Which of P, Q, G, T1 and T2 are needed: 10 electrons in 8 orbitals of the molecule CNC=C=S

The molecule C₃H₅NS (SMILES CNC=C=S, with its heavy atoms numbered from the left). Bond lengths in Å: C3–C4 1.31; C4–S 1.57. We keep 10 electrons in 8 localized RHF/6-31G orbitals, and freeze the other 36. Filled in the mean field: 1 = σ(C3–C4), 2 = σ(C4–S), 3 = sp(N), 4 = π(C3–C4), 5 = p(S). Empty: 6 = π*(C3–C4), 7 = σ*(C4–S), 8 = σ*(C3–C4).

H = Σ h_pq E_pq + ½ Σ (pq|rs)(E_pq E_rs − δ_qr E_ps), where E_pq = a_p†a_q + b_p†b_q, and a and b annihilate up and down electrons. Our bounds are for this finite model, defined by these rounded integrals, with h_pq = h_qp, (pq|rs) = (qp|rs) = (rs|pq) and all others zero. Repulsion integrals under 15 were replaced by their mean field. All energies are in millihartree.
h11 = −4532, h22 = −4278, h33 = −2840, h44 = −3651, h55 = −2846, h66 = −3285, h77 = −3019, h88 = −3182, h12 = −57, h13 = 18, h15 = −4, h17 = 84, h18 = 159, h23 = 1, h24 = −5, h25 = −1, h27 = −405, h28 = −64, h34 = −26, h35 = 26, h36 = −173, h38 = −15, h45 = −148, h46 = 221, h56 = 230, h67 = −14, h78 = 96
(11|11) = 758, (11|22) = 394, (11|33) = 266, (11|44) = 531, (11|55) = 239, (11|66) = 504, (11|77) = 361, (11|88) = 699, (22|22) = 681, (22|33) = 175, (22|44) = 384, (22|55) = 400, (22|66) = 387, (22|77) = 569, (22|88) = 406, (33|33) = 683, (33|44) = 257, (33|55) = 142, (33|66) = 289, (33|77) = 162, (33|88) = 281, (44|44) = 473, (44|55) = 243, (44|66) = 459, (44|77) = 340, (44|88) = 521, (55|55) = 447, (55|66) = 256, (55|77) = 404, (55|88) = 240, (66|66) = 469, (66|77) = 349, (66|88) = 519, (77|77) = 533, (77|88) = 369, (88|88) = 700
(14|14) = 72, (16|16) = 26, (18|18) = 145, (24|24) = 25, (25|25) = 29, (26|26) = 26, (27|27) = 124, (28|28) = 17, (36|36) = 31, (46|46) = 132, (48|48) = 31, (56|56) = 33, (57|57) = 24, (67|67) = 20, (68|68) = 42
(11|12) = −20, (11|17) = −51, (11|27) = 106, (11|28) = −24, (11|36) = 45, (11|56) = −66, (11|78) = 24, (22|18) = −85, (22|27) = 74, (22|28) = 54, (22|34) = −25, (22|36) = 40, (22|45) = 45, (22|46) = −125, (22|78) = 31, (33|18) = 33, (33|27) = 23, (33|36) = −94, (33|38) = 15, (33|45) = −15, (33|46) = 51, (33|56) = −36, (44|17) = −17, (44|27) = 89, (44|36) = 40, (44|56) = −58, (55|18) = −27, (55|27) = −54, (55|28) = 20, (55|36) = 21, (55|45) = 19, (55|46) = −48, (55|56) = 56, (66|27) = 84, (66|36) = 34, (66|56) = −55, (77|18) = −79, (77|27) = 39, (77|28) = 40, (77|34) = −21, (77|36) = 35, (77|45) = 34, (77|46) = −106, (77|56) = 16, (77|78) = 27, (88|12) = −17, (88|17) = −42, (88|27) = 111, (88|28) = −18, (88|36) = 45, (88|56) = −70, (88|78) = 26
(12|18) = −17, (12|46) = −18, (14|24) = 17, (14|26) = −24, (14|67) = −17, (14|68) = 50, (16|24) = −15, (16|48) = 28, (18|27) = −37, (18|28) = −18, (18|34) = 20, (18|45) = −26, (18|46) = 106, (18|78) = −20, (24|25) = 19, (24|26) = −24, (24|47) = 16, (24|67) = −21, (25|57) = −20, (25|67) = −16, (26|47) = −17, (26|67) = 21, (26|68) = −16, (27|46) = −43, (27|56) = −39, (27|78) = 22, (28|46) = −17, (34|46) = 27, (45|46) = −35, (47|67) = −15

We want the energy E of the lowest singlet to within 2. In which order should the standard conditions be added, and which make others redundant? The variational 2-RDM (two-electron reduced density matrix) lower bound, or bootstrap, is a semidefinite program. Its unknowns are the one- and two-body moments (expectation values), and it minimizes ⟨H⟩ under conditions that the true state meets. The moments that it finds, the minimizer, need not be those of any state. They can be taken real, and averaged over spin rotations. They obey the sum rules ⟨N⟩ = 10, ⟨E_pq N⟩ = 10⟨E_pq⟩ and ⟨S²⟩ = 0, with ⟨b_p†a_q S₊⟩ = 0 since S₊ = Σ a_p†b_p annihilates a singlet. The usual conditions are ⟨O†O⟩ ≥ 0 for every O that removes two electrons (the P condition), adds two (Q) or moves one (G), and each splits into a singlet and a triplet block by the spin of O. We start with P alone. We leave aside doublet T2, which is by far the largest block. At each step we try several further conditions, and keep the cheapest that meets the target, or else the cheapest that gains at least two thirds as much as the best.

For orbital 1, say, α1 = a1†a1, β1 = b1†b1, α1′ = 1 − α1, n1 = E11, m1 = 2 − n1, S1 is its spin, and z1, s1 and d1 project on zero, single and double occupation. A configuration lists the number of electrons in each orbital. The upper bound comes from a truncated configuration-interaction (CI) trial state, here multireference CISD (up to two electrons moved from 22222000, 22202200 or 12212101), at −21442.478. Its main configurations, with their weights rounded down, are 22222000 95.5%, 22202200 2.3%, 12212101 0.68%, 20222020 0.31%, 02222002 0.22%, 21221110 0.22%. We build several such states with the help of full CI, which is affordable here, and pick one with a small error. Full CI also guides the search, by showing how much is left to gain. Numbers are computed in floating point unless they are called proved. Proved bounds are rounded outwards. Unproved energies and gains can be off by 1 in their last digit, as we round them so that they add up. Working uses the printed numbers, an expectation value given without working uses the unrounded moments, and a 0 may be a small number rounded.

Step 1. P alone gives −28366.153, which leaves a gap of 6923.675. We show a few of the moments, rounded, in units of 10⁻³. We mostly pick ones that differ a lot from the trial state's, or that a test below depends on.
moment | meaning | trial state | minimizer
m2 | holes in σ(C4–S) | 11 | −2548
z1 | σ(C3–C4) empty | 3 | −2746
z2 | σ(C4–S) empty | 3 | −3516
m1m2 | holes in σ(C3–C4) times holes in σ(C4–S) | 1 | 17368
S1·S2 | spin correlation of σ(C3–C4) and σ(C4–S) | 0 | −2479
E72 | an electron from σ(C4–S) to σ*(C4–S) | −8 | −1027
E81 | an electron from σ(C3–C4) to σ*(C3–C4) | −2 | 1003
Against the trial state, the minimizer changes the terms of H that move no electrons by −4222.03. Among the others, it saves most on moving an electron from σ(C4–S) to σ*(C4–S) (−1300.07), then an electron from σ(C3–C4) to σ*(C3–C4) (−1197.73).

To find the numbered tests, we scan thousands of simple inequalities at the minimizer, and pick a few that it breaks, favouring short ones with a large estimated gain.

(1) This tests a diagonal element of Q on σ(C4–S), with u = a2†b2†.
⟨u†u⟩ = ⟨α2′β2′⟩ = ⟨z2⟩ = −3516, which is impossible. The trial state gives 3.4.

(2) This tests a diagonal element of G on σ(C3–C4) and σ(C4–S), with u = b2†a1.
⟨u†u⟩ = ⟨α1β2′⟩ = ⟨½ m2 − ¼ m1m2 + ⅓ S1·S2⟩ = ½(−2548) − ¼(17368) + ⅓(−2479) ≈ −6442, which is impossible. The trial state gives 5.4.

Erdahl's T1 condition is ⟨O†O + OO†⟩ ≥ 0 for any sum O of products of three annihilators. The three-body terms cancel. T2 is like T1, but for products of a creator followed by two annihilators. Doublet or quartet limits O to that spin.
A condition's cost is its number of Lagrange multipliers: one for an equation or inequality, and r(r + 1)/2 for each spin block with r rows, which makes 6304 for P, Q and G. Its least eigenvalue is that of its matrix at the current minimizer, in the moments' units, with a row for each distinct product of operators. Its gain is the rise in the bound when we add it and solve again.
condition | cost | least eigenvalue | gain
singlet Q | 666 | −3823 | 4720.000
triplet Q | 406 | −1496 | 4106.892
singlet G | 2080 | −19260 | 6883.643
triplet G | 2080 | −9631 | 5497.633
doublet T1 | 14196 | −3905 | 6135.341
quartet T1 | 1596 | −1499 | 3885.794
quartet T2 | 25200 | −9639 | 6798.388
We keep singlet Q, and the gap falls to 2203.675.

Step 2.
moment | meaning | trial state | minimizer
m1m5 | holes in σ(C3–C4) times holes in p(S) | 0 | 7784
m2m5 | holes in σ(C4–S) times holes in p(S) | 2 | −2511
S1·S5 | spin correlation of σ(C3–C4) and p(S) | 0 | 1943
S2·S5 | spin correlation of σ(C4–S) and p(S) | 0 | −631
E64 | an electron from π(C3–C4) to π*(C3–C4) | −3 | 167
With K = n6 + n7 + n8 electrons excited, ⟨K(K − 1)⟩/⟨K⟩ would be 1 for double excitations alone. It is 1.03 in the trial state and 1.21 in the minimizer, whose excitations come in larger bunches.

(3) This tests the spins and occupations of σ(C4–S) and p(S) with the Q operators u = a2†b5† and v = b2†a5†.
⟨u†u⟩ = ⟨α2′β5′⟩ = ⟨¼ m2m5 − ⅓ S2·S5⟩ = ¼(−2511) − ⅓(−631) ≈ −417, which is already impossible
⟨v†v⟩ = ⟨β2′α5′⟩ = ⟨¼ m2m5 − ⅓ S2·S5⟩ = ¼(−2511) − ⅓(−631) ≈ −417, which is already impossible
⟨u†v⟩ = ⟨−a2†b5†b2a5⟩ = ⟨⅔ S2·S5⟩ = ⅔(−631) ≈ −421
For O = u + v, ⟨O†O⟩ = −417 + (−417) + 2(−421) = −1676, which is impossible. The trial state gives 1.1.

(4) W = S1·S4 − S1·S5 vanishes unless σ(C3–C4) has an unpaired electron. If only orbital 4 has one too, W ≥ −¾, and if only 5 has, W ≥ −¼. If both have, W is 0 in the quartet and ±½√3 in the doublets. So, rounding down, W ≥ −⅞ s1.
⟨⅞ s1 + S1·S4 − S1·S5⟩ = ⅞(17) + (−463) − 1943 ≈ −2391, which is impossible. The trial state gives 3.5.

condition | cost | least eigenvalue | gain
triplet Q | 406 | −962 | 2043.406
singlet G | 2080 | −4086 | 2189.680
triplet G | 2080 | −1353 | 1749.010
doublet T1 | 14196 | −977 | 2162.483
quartet T1 | 1596 | −1438 | 2074.739
quartet T2 | 25200 | −1901 | 2170.245
We keep triplet Q, and the gap falls to 160.269.

Step 3.
moment | meaning | trial state | minimizer
n7 | electrons in σ*(C4–S) | 12 | 86
m4n8 | holes in π(C3–C4) times electrons in σ*(C3–C4) | 9 | 157
n6n8 | electrons in π*(C3–C4) times electrons in σ*(C3–C4) | 8 | 171
E64² | a pair from π(C3–C4) to π*(C3–C4) | −303 | −443
E81E64 | electrons from σ(C3–C4) to σ*(C3–C4) and from π(C3–C4) to π*(C3–C4) | −146 | −774
⟨K(K − 1)⟩/⟨K⟩ is 4.05, against 1.03 in the trial state.

(5) This tests the amplitude for moving two electrons from σ(C3–C4) and π(C3–C4) to π*(C3–C4) and σ*(C3–C4) with the T1 operators u = a1a4b8, v = b1a4a8 and w = a6a8b8, writing (u,v) for ⟨u†v + vu†⟩.
(u,u) = ⟨α1α4β8 + α1′α4′β8′⟩ = ⟨½ n8 + ¼ m1m4 − ¼ m1n8 − ¼ m4n8 + ⅓ S1·S4 − ⅓ S1·S8 − ⅓ S4·S8⟩ = ½(81) + ¼(162) − ¼(142) − ¼(157) + ⅓(2) − ⅓(0) − ⅓(1) ≈ 6.6
(v,v) = ⟨β1α4α8 + β1′α4′α8′⟩ = ⟨½ n8 + ¼ m1m4 − ¼ m1n8 − ¼ m4n8 − ⅓ S1·S4 − ⅓ S1·S8 + ⅓ S4·S8⟩ = ½(81) + ¼(162) − ¼(142) − ¼(157) − ⅓(2) − ⅓(0) + ⅓(1) ≈ 5.9
(w,w) = ⟨α6α8β8 + α6′α8′β8′⟩ = ⟨1 − ½ n6 − n8 + d8 + ½ n6n8⟩ = 1000 − ½(117) − 81 + 29 + ½(171) = 975
(u,v) = ⟨−a1†b8†b1a8⟩ = ⟨⅔ S1·S8⟩ = ⅔(0) = 0
(u,w) = ⟨a6†a8†a4a1⟩ = ⟨⅙ E61E84 − ⅙ E81E64⟩ = ⅙(395) − ⅙(−774) ≈ 195
(v,w) = ⟨a6†b8†b1a4⟩ = ⟨⅙ E61E84 + ⅓ E81E64⟩ = ⅙(395) + ⅓(−774) ≈ −192
For O = 4u − 4v − w, (O,O) = 16(6.6) + 16(5.9) + 975 − 32(0) − 8(195) + 8(−192) = −1921, which is impossible. The trial state gives 572.

(6) This tests the amplitude for moving a pair from π(C3–C4) to π*(C3–C4) with the T2 operators u = b1†a1b8, v = b4†a1b6 and w = a6†a1a4.
(u,u) = ⟨α1β1′β8 + α1′β1β8′⟩ = ⟨½ m1 − z1 − ⅔ S1·S8⟩ = ½(71) − 28 − ⅔(0) = 7.5
(v,v) = ⟨α1β4′β6 + α1′β4β6′⟩ = ⟨½ m1 − ¼ m1m4 − ¼ m1n6 + ¼ m4n6 + ⅓ S1·S4 − ⅓ S1·S6 − ⅓ S4·S6⟩ = ½(71) − ¼(162) − ¼(140) + ¼(183) + ⅓(2) − ⅓(0) − ⅓(0) ≈ 6.4
(w,w) = ⟨α1α4α6′ + α1′α4′α6⟩ = ⟨1 − ½ m1 − ½ m4 − ½ n6 + ¼ m1m4 + ¼ m1n6 + ¼ m4n6 + ⅓ S1·S4 − ⅓ S1·S6 − ⅓ S4·S6⟩ = 1000 − ½(71) − ½(92) − ½(117) + ¼(162) + ¼(140) + ¼(183) + ⅓(2) − ⅓(0) − ⅓(0) ≈ 982
(u,v) = ⟨−b4†b8†b6b1⟩ = ⟨−⅙ E41E86 + ⅙ E81E46⟩ = −⅙(2) + ⅙(−5) ≈ −1.2
(u,w) = ⟨a6†b8†b1a4⟩ = ⟨⅙ E61E84 + ⅓ E81E64⟩ = ⅙(395) + ⅓(−774) ≈ −192
(v,w) = ⟨a6†b6†b4a4⟩ = ⟨½ E64²⟩ = ½(−443) = −221.5
For O = 3u + 3v + w, (O,O) = 9(7.5) + 9(6.4) + 982 + 18(−1.2) + 6(−192) + 6(−221.5) = −1395.5, which is impossible. The trial state gives 269.

condition | cost | least eigenvalue | gain
singlet G | 2080 | −466 | 150.391
triplet G | 2080 | −25 | 11.533
doublet T1 | 14196 | −110 | 127.184
quartet T1 | 1596 | −82 | 40.984
quartet T2 | 25200 | −123 | 128.747
The last addition has cut the gain of triplet G from 1749.010 to 11.533. We keep singlet G, and the gap falls to 9.878.

Step 4. The unit is now 10⁻⁴.
moment | meaning | trial state | minimizer
d7 | σ*(C4–S) doubly occupied | 36 | 88
d8 | σ*(C3–C4) doubly occupied | 28 | 59
m2m4 | holes in σ(C4–S) times holes in π(C3–C4) | 21 | 189
m4n7 | holes in π(C3–C4) times electrons in σ*(C4–S) | 22 | 199
E81² | a pair from σ(C3–C4) to σ*(C3–C4) | −974 | −1434
Against the trial state, the minimizer changes the terms of H that move no electrons by +12.97. Among the others, it saves most on moving a pair from σ(C3–C4) to σ*(C3–C4) (−6.68), then a pair from σ(C4–S) to σ*(C4–S) (−5.36), then a pair from π(C3–C4) to π*(C3–C4) (−2.90).
⟨K(K − 1)⟩/⟨K⟩ is 1.84, against 1.03 in the trial state.

(7) The spin of σ(C4–S) can couple to σ*(C4–S) only while that holds one electron, and S2·S7 is −¾ in a singlet and ¼ in a triplet. So S2·S7 ≥ −¾ s7.
⟨¾ s7 + S2·S7⟩ = ¾(−27) + (−31) ≈ −51, which is impossible. The trial state gives 9.7.

(8) This tests the spins and occupations of σ(C3–C4), π*(C3–C4) and σ*(C3–C4) with the T2 operators u = b8†a6a8 and v = b1†a1a6.
(u,u) = ⟨α6α8β8′ + α6′α8′β8⟩ = ⟨½ n8 − d8 + ⅔ S6·S8⟩ = ½(153) − 59 + ⅔(−52) ≈ −17.2, which is already impossible
(v,v) = ⟨α1β1′α6 + α1′β1α6′⟩ = ⟨½ m1 − z1 + ⅔ S1·S6⟩ = ½(152) − 52 + ⅔(30) = 44
(u,v) = ⟨a1†b8†b1a8⟩ = ⟨−⅔ S1·S8⟩ = −⅔(−50) ≈ 33
For O = 2u − v, (O,O) = 4(−17.2) + 44 − 4(33) ≈ −157, which is impossible. The trial state gives 10.5.

condition | cost | least eigenvalue | gain
triplet G | 2080 | −115 | 4.052
doublet T1 | 14196 | −85 | 7.221
quartet T1 | 1596 | −22 | 1.662
quartet T2 | 25200 | −123 | 8.125
We keep quartet T2, and the gap falls to 1.753.

That meets the target. Have later blocks made earlier ones redundant? We try without each, as long as one of P, Q and G stays whole to keep the moments bounded.
without | cost saved | gap
singlet P | 666 | 2.434
triplet P | 406 | 1.753
singlet Q | 666 | 4.390
triplet Q | 406 | 1.840
singlet G | 2080 | 31.522
quartet T2 | 25200 | 9.878
We drop triplet P, the most costly that the target can spare.

without | cost saved | gap
singlet P | 666 | 2.487
singlet G | 2080 | 31.546
quartet T2 | 25200 | 10.478
The target needs each of these.

T2′ extends T2 by letting each of its two squares add its own single annihilators, on any of the same orbitals, to O.
We are left with singlet P, singlet Q, triplet Q, singlet G and quartet T2, which cost 29018 and leave 1.753. For comparison, P, Q and G leave 5.826, and all nine blocks leave 1.400. Adding all of T2′ to those, at a cost of 164856, would leave 0.391.

For the conditions that we kept, the Lagrange multipliers write H as a constant plus terms with nonnegative expectation values (a sum-of-squares certificate, too long to print). Rounding them and the trial state, checking in exact arithmetic and rounding the result outwards proves −21444.231 ≤ E ≤ −21442.477.
Evaluating the certificate in the trial state shows where the remaining gap is, rounded so as to add up: 0.103 in singlet P, 0.169 in singlet Q, 0.011 in triplet Q, 0.686 in singlet G and 0.784 in quartet T2. Full CI gives −21442.748, so 0.270 of the gap is the trial state's own error.